Cutting a benzenoid C₃₂H₁₈ dianion of eight rings into fragments: lower bounds in the Hubbard model

The neutral parent is C₃₂H₁₈, with the SMILES c1ccc2c(c1)ccc1cc3ccc4c5c(ccc6ccccc65)cc5ccc(c12)c3c54. Its 32 carbons, numbered in that order, have one π orbital each, and the 39 bonds are 1–2–3–4–5–6, 7–8–…–24, 25–26–27–28–29–30, 31–32, 1–6, 4–30, 5–7, 9–30, 11–31, 14–32, 15–24, 16–25, 19–24, 26–32 and 29–31. The Hamiltonian is H = −t Σ hᵢⱼ + U Σ nᵢ↑nᵢ↓, where hᵢⱼ = Σσ (c†ᵢσ cⱼσ + h.c.) hops along a bond. Here t = 1 and U = 4, so energies are in units of t.

We bound E₀, the lowest energy of this finite lattice model with 34 π electrons, using interacting pieces of at most six atoms.

Bounds are rounded outwards (lower ones down, upper ones up). Gaps and percentages come from the printed numbers.

From above, the best determinant found, which breaks spin symmetry with |n↑ − n↓| up to 0.77, gives −11.561 and a matrix-product state of bond dimension 300 gives E₀ ≤ −16.151, with a hopping energy of −37.3. For a lower bound, put xᵢ = nᵢ − 1 and qᵢ = xᵢ²/2. Since Σxᵢ = 2, the on-site terms equal 4Σqᵢ + 4, and any multiple μ(Σxᵢ − 2) can be subtracted. If H is cut into pieces, E₀ is at least the sum of their lowest eigenvalues, each taken over all electron numbers N and spins S (Anderson's bound).

Start with the bonds. Each term is shared equally among those of the 39 pieces that contain it. Here μ = 2.4, which leaves a constant of 8.8. Like pieces share a row.

piece | how many | N, S | energy ≥
−h₁₂ + 2(q₁ + q₂) − 1.2(x₁ + x₂) | 10 | 2, 0 | −1.237
−h₃₄ + 2q₃ + (4/3)q₄ − 1.2x₃ − 0.8x₄ | 16 | 2, 0 | −1.350
−h₄₅ + (4/3)(q₄ + q₅) − 0.8(x₄ + x₅) | 13 | 2, 0 | −1.442

So E₀ ≥ 8.8 − 10×1.237 − 16×1.350 − 13×1.442 = −43.916. The pieces' ground states disagree: ⟨q₃⟩ is 0.138 in {2, 3} but 0.158 in {3, 4} (the symmetry-averaged trial state has 0.116). Moving a little of a term to the piece where it contributes the higher energy raises the sum.

The next table tunes the shares, then adds a free-electron piece that spans the whole graph (its minimum is −Σ|one-electron levels|), and then lets overlapping pieces trade terms Sᵢ·Sⱼ, xᵢxⱼ and longer hops that cancel in the sum. Each entry has its own tuned μ.

pieces | how many | atoms in each | equal | tuned | free piece | trades | gap/hopping energy | seconds
bonds | 39 | 2 | −43.77 | −43.50 | −30.85 | −30.85 | 39% | 5.4
stars (an atom and its neighbours) | 32 | 3–4 | −24.55 | −21.95 | −21.95 | −21.77 | 15% | 8.9
connected triples | 60 | 3 | −28.54 | −26.78 | −25.24 | −24.44 | 22% | 18
hexagons | 8 | 6 | −22.34 | −22.15 | −21.50 | −21.21 | 14% | 21
connected sets of four | 108 | 4 | −27.95 | −21.27 | −21.27 | −20.62 | 12% | 130
bonds with all their neighbours | 39 | 4–6 | −24.01 | −20.43 | −20.43 | −19.46 | 8.9% | 110

For the bonds with all their neighbours, the three steps remove 46%, 0% and 12% of the equal shares' gap. The connected sets of four end above the hexagons, although the latter have up to six atoms.

Here is a whole certificate on the hexagons, with the shares from the column “free piece” rounded. Here μ = 1.3, which leaves a constant of 6.6. Copies are images under the twofold symmetry of H. A piece's slack is its mean in the symmetry-averaged trial state less its bound.

piece | copies | N, S | energy ≥ | slack
−(h₁₂ + h₁₆ + h₂₃) − 0.8h₃₄ − 0.5h₄₅ − 0.9h₅₆ + 4(q₁ + q₂ + q₃ + q₆) + 2.5q₄ + 2.1q₅ − 1.3(x₁ + x₂ + x₃ + x₆) − 0.7x₄ − 0.6x₅ | 2 | 7, 1/2 | −3.283 | 0.338
−0.4(h₄₅ + h₉,₃₀) − 0.5h₄,₃₀ − 0.9(h₅₇ + h₈₉) − h₇₈ + 1.5q₄ + 1.9q₅ + 4(q₇ + q₈) + 2.1q₉ + 2.3q₃₀ − 0.6x₄ − 0.7(x₅ + x₃₀) − 1.3(x₇ + x₈) − 0.8x₉ | 2 | 7, 1/2 | −2.726 | 0.656
−0.8(h₉,₁₀ + h₁₀,₁₁) − 0.3(h₉,₃₀ + h₁₁,₃₁ + h₂₉,₃₁) − 0.4h₂₉,₃₀ + 1.9(q₉ + q₁₁) + 4q₁₀ + 1.5q₂₉ + 1.7q₃₀ + 0.9q₃₁ − 0.5(x₉ + x₁₁ + x₂₉ + x₃₀) − 1.3x₁₀ − 0.3x₃₁ | 2 | 7, 1/2 | −1.861 | 0.588
−0.9h₁₁,₁₂ − 0.5h₁₁,₃₁ − h₁₂,₁₃ − 0.8h₁₃,₁₄ − 0.4(h₁₄,₃₂ + h₃₁,₃₂) + 2.1q₁₁ + 4(q₁₂ + q₁₃) + 2.5q₁₄ + 1.7q₃₁ + 1.4q₃₂ − 0.8(x₁₁ + x₁₄) − 1.3(x₁₂ + x₁₃) − 0.5(x₃₁ + x₃₂) | 2 | 7, 1/2 | −2.573 | 0.444
−0.2(h₃₄ + h₉,₁₀ + h₁₀,₁₁ + h₁₁,₃₁ + h₁₃,₁₄ + h₁₆,₂₅ + h₂₃,₂₄ + h₂₅,₂₆ + h₂₆,₃₂ + h₂₈,₂₉ + h₃₁,₃₂) − 0.1(h₄₅ + h₅₆ + h₅₇ + h₈₉ + h₁₁,₁₂ + h₁₆,₁₇ + h₁₈,₁₉ + h₁₉,₂₀ + h₁₉,₂₄ + h₂₆,₂₇) − 0.5(h₄,₃₀ + h₁₅,₂₄) − 0.3(h₉,₃₀ + h₁₄,₃₂ + h₁₅,₁₆ + h₂₉,₃₁) − 0.6(h₁₄,₁₅ + h₂₉,₃₀) − 0.1(x₁₅ + x₃₀) | 1 | free | −7.413 | 1.497

So E₀ ≥ 6.6 − 2×3.283 − 2×2.726 − 2×1.861 − 2×2.573 − 7.413 = −21.699. The slacks of all copies add up to 5.549, which is this certificate's gap up to rounding, and 27% of that lies in the free piece. The best entry in the table of all the cuts gives −19.46 ≤ E₀ ≤ −16.151.